Frustrating spins 1 on a fan of 5 triangles

All 7 sites have spin s = 1. H = Σ J Sᵢ·Sⱼ over 11 bonds:
J = 3 on 2–7, 3–7, 4–7, 5–7
J = 1 on 1–2, 5–6
J = x on 1–7, 2–3, 3–4, 4–5, 6–7
As x rises from 0, bound the first point x* at which the ground state's total spin changes.

Bounds are rounded outwards (lower ones down, upper ones up), and the intercepts and slopes of the states' lines are rounded up. Percentages come from the printed bounds.

Write H = A + xB. For x ≤ 0, Lieb–Mattis applies to the sublattices {1,6,7} and {2,3,4,5}, of spins 3×1 = 3 and 4×1 = 4, so S = 1. Let E be the lowest energy with S = 1, and F that of the other 7 sectors. Certified diagonalization (<0.1 s) gives, at x = 0:
S | multiplets | energy ≥ | slope ⟨B⟩ ≤
0 | 36 | −14.978 | 1.897
1 | 91 | −17.849 | 4.827
2 | 105 | −17.239 | 4.348
3 | 84 | −16.300 | 3.602
4 | 49 | −14.898 | 2.787
The 3 sectors left out have energy ≥ −13.150.

Split B into solvable pieces, with S(…) summing spins:
  0.5 S₃·S(2,4) ≥ −0.5×1×(2 + 1) = −1.5; likewise S₄·S(3,5)
  S₇·S(1,6) ≥ −1×(2 + 1) = −3
  0.5 S₂·S₃ ≥ −0.5×1×(1 + 1) = −1; likewise S₄·S₅
Pairs in several pieces get their full J: 2×0.5 = 1 on 2–3, 3–4 (and pairs equivalent by symmetry). So B ≥ −2×1.5 − 3 − 2×1 = −8. By Weyl, F ≥ −17.239 − 8x while E's state at x = 0 gives E ≤ −17.848 + 4.827x, so x* ≥ 0.609/12.827 ≥ 0.0474.

E and F are concave, so they lie above their chords and below their states' lines ⟨A⟩ + x⟨B⟩. The spin holds while one of E's lines is under F's chords, and has changed once one of F's lines is under E's chords. A coarse scan first finds the spin changed at x = 1.5, so start there.
x = 1.5: E ≥ −14.769 with line −9.684 − 3.389x, and F ≥ −15.001 (S = 2) with line −9.128 − 3.914x.
  −17.848 + 4.827x minus F's chord is −0.609 at 0 and 4.3935 at 1.5, so x* ≥ 1.5×0.609/5.0025 ≥ 0.18.
  −9.128 − 3.914x minus E's chord is 8.721 at 0 and −0.23 at 1.5, so x* ≤ 1.5×8.721/8.951 ≤ 1.47.
x = 1: E ≥ −13.863 with line −14.06 + 0.199x, and F ≥ −13.835 (S = 2) with line −13.424 − 0.409x.
  −17.848 + 4.827x minus F's chord is −0.609 at 0 and 0.814 at 1, so x* ≥ 1×0.609/1.423 ≥ 0.42.
  −9.128 − 3.914x minus E's chord is 0.821 at 1 and −0.23 at 1.5, so x* ≤ 1 + 0.5×0.821/1.051 ≤ 1.40.
x = 0.7: E ≥ −14.599 with line −17.483 + 4.122x, and F ≥ −14.382 (S = 2) with line −16.91 + 3.614x.
  [0, 0.7] is safe: at worst, at 0.7, −14.597 < −14.382.
  −17.483 + 4.122x minus F's chord is −0.2156 at 0.7 and 0.474 at 1, so x* ≥ 0.7 + 0.3×0.2156/0.6896 ≥ 0.79.
x = 0.9: E ≥ −13.955 with line −15.547 + 1.771x, and F ≥ −13.859 (S = 2) with line −14.733 + 0.972x.
  [0.7, 0.9] is safe: at worst, where two of E's lines meet at 1.936/2.351, −14.088 < −14.060.
  [0.9, 1] is safe: at worst, where two of E's lines meet at 1.487/1.572, −13.871 < −13.848.
  −14.06 + 0.199x minus F's chord is −0.026 at 1 and 1.2395 at 1.5, so x* ≥ 1 + 0.5×0.026/1.2655 ≥ 1.01.
x = 1.2: E ≥ −14.0097 with line −12.1629 − 1.5389x, and F ≥ −14.0936 (S = 2) with line −11.6366 − 2.0473x.
  −11.6366 − 2.0473x minus E's chord is 0.1791 at 1 and −0.08366 at 1.2, so x* ≤ 1 + 0.2×0.1791/0.26276 ≤ 1.14.
x = 1.1: E ≥ −13.8937 with line −13.0486 − 0.7681x, and F ≥ −13.9243 (S = 2) with line −12.4665 − 1.3251x.
  −14.06 + 0.199x minus F's chord is −0.026 at 1 and 0.0832 at 1.1, so x* ≥ 1 + 0.1×0.026/0.1092 ≥ 1.023.
  −12.4665 − 1.3251x minus E's chord is 0.0714 at 1 and −0.03041 at 1.1, so x* ≤ 1 + 0.1×0.0714/0.10181 ≤ 1.071.
x = 1.05: E ≥ −13.8659 with line −13.5183 − 0.331x, and F ≥ −13.8681 (S = 2) with line −12.912 − 0.9105x.
  −13.5183 − 0.331x minus F's chord is −0.0143 at 1 and 0.00225 at 1.05, so x* ≥ 1 + 0.05×0.0143/0.01655 ≥ 1.0432.
  −12.912 − 0.9105x minus E's chord is 0.0405 at 1 and −0.002125 at 1.05, so x* ≤ 1 + 0.05×0.0405/0.042625 ≤ 1.0476.

So 1.0432 ≤ x* ≤ 1.0476. The width is 0.42% of the lower end, and Weyl's bound reached 4.5% of that end. To first order in x, S = 0 would cross at (−14.978 + 17.849)/(4.827 − 1.897) ≈ 0.980. Classical spins start to cant near 0.658. Further diagonalization finds a ground state with S = 2 at x = 1.05, 1.5, 2 and 3; S = 1 at x = 5 and 10.